One biased qubit and two modes with rotating-wave and longitudinal coupling

With Pauli matrices X, Y, Z and untruncated oscillators a and b, in units of a's quantum,
H = 0.5X + 1.5Z + a†a + 0.5b†b + [(0.4X − 0.4iY)a† + h.c.] + 0.4Z(b + b†).
Bound the ground energy E from below, by sums of squares and by constraints on the ground state's moments.

Bounds are rounded outwards (lower ones down, upper ones up). Gaps and percentages come from the printed numbers.

H is real. A Ritz state with up to 10 quanta gives E ≤ −1.89050139, which is S ≈ 0.309 below the uncoupled level at −1.5811. Dropping the squares A†A with A = 0.4X − 0.4iY + a and 0.5A†A with A = 0.8Z + b leaves −0.64 + 0.5X + 1.18Z, so E ≥ −1.9216, a gap of 0.10 S.

Any other squares A†A may be dropped too, if what remains acts on the qubit alone. Letting A combine a, a†, b, b† and qubit operators of the same symmetry gives −1.89141, closing 97% of that gap. Further terms in A, the best pair first, with the runners-up in brackets:
Zb and Zb†: −1.89061, 99.7% closed (in their place, the pair with Xb would reach about −1.89119 and that with iYa −1.89141).

Allowing every A that is linear in the oscillators is the same as minimizing ⟨H⟩ over moments of degree 2 with all ⟨A†A⟩ ≥ 0, and gives −1.89050201. An eigenstate also has ⟨[H, O]⟩ = 0.
A ground state has ⟨O†[H, O]⟩ ≥ 0 as well, since O cannot lower its energy. The cases that limit the fourth moments are
O = a²: ⟨0.8Xa†²a − 0.8iYa†²a + 2a†²a²⟩ ≤ 0.
O = ab: ⟨0.4(Za†b†a + Xa†b†b) − 0.4iYa†b†b + 1.5a†b†ab⟩ ≤ 0.
O = b²: ⟨0.8Zb†²b + b†²b²⟩ ≤ 0.

In the table O runs over the products whose commutator fits the degree, and ⟨Oᵢ†[H, Oⱼ]⟩ is a positive matrix.
constraints | moments | lower bound | gap/S | time
degree 2: squares | 32 | −1.89050201 | 2.0e-6 | 10 ms
and [H, O] | 32 | −1.89050181 | 1.4e-6 | 10 ms
and O†[H, O] | 32 | −1.89050181 | 1.4e-6 | 20 ms
degree 4: squares alone | 145 | −1.89050200 | 2.0e-6 | 40 ms
and O†[H, O] for O = a², ab, b² | 145 | −1.89050143 | 1.3e-7 | 60 ms
and [H, O] | 145 | −1.89050141 | 6.5e-8 | 70 ms
and O†[H, O] | 145 | −1.89050140* | 3.2e-8 | 60 ms
*Proved, but the solver was too inaccurate to tell whether these constraints give more.
Squares of degree 4 alone gain nothing beyond numerical accuracy, as their quartic terms cannot cancel. The solver's residuals are bounded with the ground state's ‖aᵏψ‖ ≤ 0.8ᵏ and ‖bᵏψ‖ ≤ 0.8ᵏ, which follow from taking those powers for O. Maximizing ⟨H⟩ under the last row's constraints gives E ≤ −1.8905013 with no trial state.

With ⟨H⟩ held below the Ritz bound, the sixth row encloses these moments of the equal mixture of ground states:
moment | first row's optimum (uncertified) | proved
⟨X⟩ | −0.277 | [−0.2771, −0.2770]
⟨Z⟩ | −0.959 | [−0.9593, −0.9592]
⟨Xa⟩ | −0.028 | [−0.0280, −0.0279]
⟨iYa⟩ | −0.004 | [−0.0037, −0.0036]
⟨Zb⟩ | −0.744 | [−0.7441, −0.7440]
⟨a²⟩ | 0.010 | [0.0097, 0.0098]
⟨a†a⟩ | 0.012 | [0.0124, 0.0125]
⟨b†b⟩ | 0.590 | [0.5899, 0.5900]